Moment hierarchy for the Kitaev model in a field on the honeycomb lattice, h = 0.6

Spins 1/2 with Pauli matrices σ = (X, Y, Z) sit on the infinite honeycomb lattice. Its 2D cell has two sites (A1, A2), and A2(−1,0) is A2 shifted by (−1,0) cells. Each cell's three bonds are equivalent, with K = 1: x-bond A1–A2; y-bond A1–A2(−1,0); z-bond A1–A2(0,−1).
H = Σ K σᵞᵢσᵞⱼ − h Σ (Xᵢ + Yᵢ + Zᵢ) counts each bond once, with h = 0.6. Here γ is the bond's own axis. Bound the ground-state energy per site, e.

Bounds and proved ranges are rounded outwards (lower ends down, upper ends up). Gaps and percentages come from the printed numbers.

Let k be the mean of ⟨σᵞσᵞ⟩ over the bonds and m that of ⟨X + Y + Z⟩ over the sites. Then e = 1.5 k − 0.6 m. A symmetry that permutes the bonds' axes permutes X, Y and Z with them, by a rotation that includes time reversal if the permutation is odd. Squares give a first bound. Products are symmetrized, so that anticommuting strings cancel, and a string outside H is bounded by ±1.
Call A1 site 0 and A2, A2(−1,0), A2(0,−1) sites 1 to 3, with T₁ = X₀X₁+Y₀Y₂+Z₀Z₃ and T₂ = X₀+Y₀+Z₀. For V = 1.89 + T₁ − 0.78 T₂,
  0 ≤ V² = 3.5721 + 3.78 T₁ − 2.9484 T₂ + T₁² − 1.56 T₁T₂ + 0.6084 T₂².
On average T₁ = 3k, T₂ = m, T₁² = 3, T₁T₂ = m and T₂² = 3, so 11.34 k − 4.5084 m ≥ −8.3973.
Multiplying by 0.1323 gives e ≥ −1.11097 + R, with the remainder R = −0.00029 k − 0.00354 m (rounded away from zero). Since k ≤ 1 and m ≤ 3, R ≥ −0.01091. So e ≥ −1.1219.

Any state bounds e from above. These repeat a unit along the given cell vectors, perhaps with commuting or disjoint gates on top, so that interval arithmetic can evaluate them on the infinite lattice.
optimized unit | repeated by | e ≤
two unentangled spins | (1,0) (0,1) | −0.77 + 10⁻⁶
two spins with 3 commuting gates exp(−iθSᶻSᶻ), one a bond, in local axes | (1,0) (0,1) | −0.8977
one 16-site cluster | (3,−2) (1,2) | −0.9347
one 16-site cluster joined by four 4-site gates | (3,−2) (1,2) | −0.9488

The matrix ⟨P†Q⟩ over any list of operators is positive semidefinite in every state. A ground state averaged over symmetries keeps its energy, so entries can be equated under translations and 12 point operations. Optimizing over the remaining entries, or moments, is a semidefinite program, whose dual certificate is verified in interval arithmetic. The list is centred on A1, with 1 included, and reach is the sum of an operator's sites' distances from the centre, in bonds. For example, with A1, A2, A2(−1,0), A2(0,−1) as sites 0 to 3, the matrix's real part includes
P \ Q | X₀ | X₁ | iY₀ | iY₀Z₃ | iZ₀Y₂
X₀ | 1 | k | −(1/3)m | −k | k
X₁ | k | 1 | 0 | 0 | 0
iY₀ | −(1/3)m | 0 | 1 | (1/3)m | 0
iY₀Z₃ | −k | 0 | (1/3)m | 1 | 0
iZ₀Y₂ | k | 0 | 0 | 0 | 1

rung | operators added (how many) | moments | e ≥ | relative gap to −0.9488 | uncertified k, m | seconds
1 | X, Y, Z to reach 1 (12); H's own bond strings to reach 1 (3) | 15 | −1.1117 | 17% | −0.43, 0.77 | <0.1
2 | X, Y, Z to reach 2 (30) | 42 | −1.1088 | 17% | −0.45, 0.73 | <0.1
3 | other Pauli strings on bonds to reach 1 (24) | 101 | −1.0592 | 12% | −0.43, 0.68 | 0.1
4 | products of spins two steps apart to reach 2 (81) | 370 | −1.0447 | 10% | −0.46, 0.60 | 0.8
5 | H's own bond strings to reach 7 (36); three-spin products to reach 2 (81) | 1080 | −1.0199 | 7.5% | −0.42, 0.66 | 5
Three-spin products live on connected triples.

Starting from rung 4's −1.0447, each group of operators is either dropped or extended by one shell, and the extensions' gains were used to choose rung 5:
operators | e ≥ if dropped | next reach (how many) | moments | e ≥ if extended
X, Y, Z | −1.0574 | 3 (57) | 619 | −1.0445
H's own bond strings | −1.0503 | 3 (9) | 426 | −1.0359
other Pauli strings on bonds | −1.0900 | 3 (72) | 881 | −1.0260
products of spins two steps apart | −1.0592 | not run | – | –
three-spin products | absent | 2 (81) | 370 | −1.0299
Dropping other Pauli strings on bonds costs most, 0.0453 or 47% of that rung's gap. Of the extensions that were run, that of other Pauli strings on bonds gains most, 0.0187 or 19% of that rung's gap.

Rung 5 raises the −1.1219 worked out above to −1.0199, with a separate certificate that isn't printed. So −1.0199 ≤ e ≤ −0.9488, which is 0.1788 to 0.2499 below the unentangled state's −0.77. Diagonalizing 16 sites with periods (3,−2) (1,2) gives an uncertified −0.9669. Minimizing and maximizing a mean under rung 4 and e ≤ −0.9488 bounds it too.
symmetry-averaged mean | rung 5, uncertified | best trial state | proved range
k | −0.417 | −0.345 | −0.569 to −0.177
m | 0.657 | 0.719 | 0.160 to 1.139

At other values of h, rung 4 and a state with commuting gates, its repeating unit and angles chosen afresh for each row, give these bounds, beside the rung's uncertified means:
h | e ≥ | e ≤ | relative gap | k | m
0 | −0.8661 | −0.7204 | 20% | −0.58 | 0.00
0.2 | −0.8850 | −0.7355 | 20% | −0.56 | 0.19
0.4 | −0.9450 | −0.7897 | 20% | −0.52 | 0.40
0.8 | −1.1921 | −1.0703 | 11% | −0.32 | 0.89
1 | −1.4114 | −1.3224 | 6.7% | −0.07 | 1.31
1.4 | −2.0221 | −1.9752 | 2.4% | 0.17 | 1.63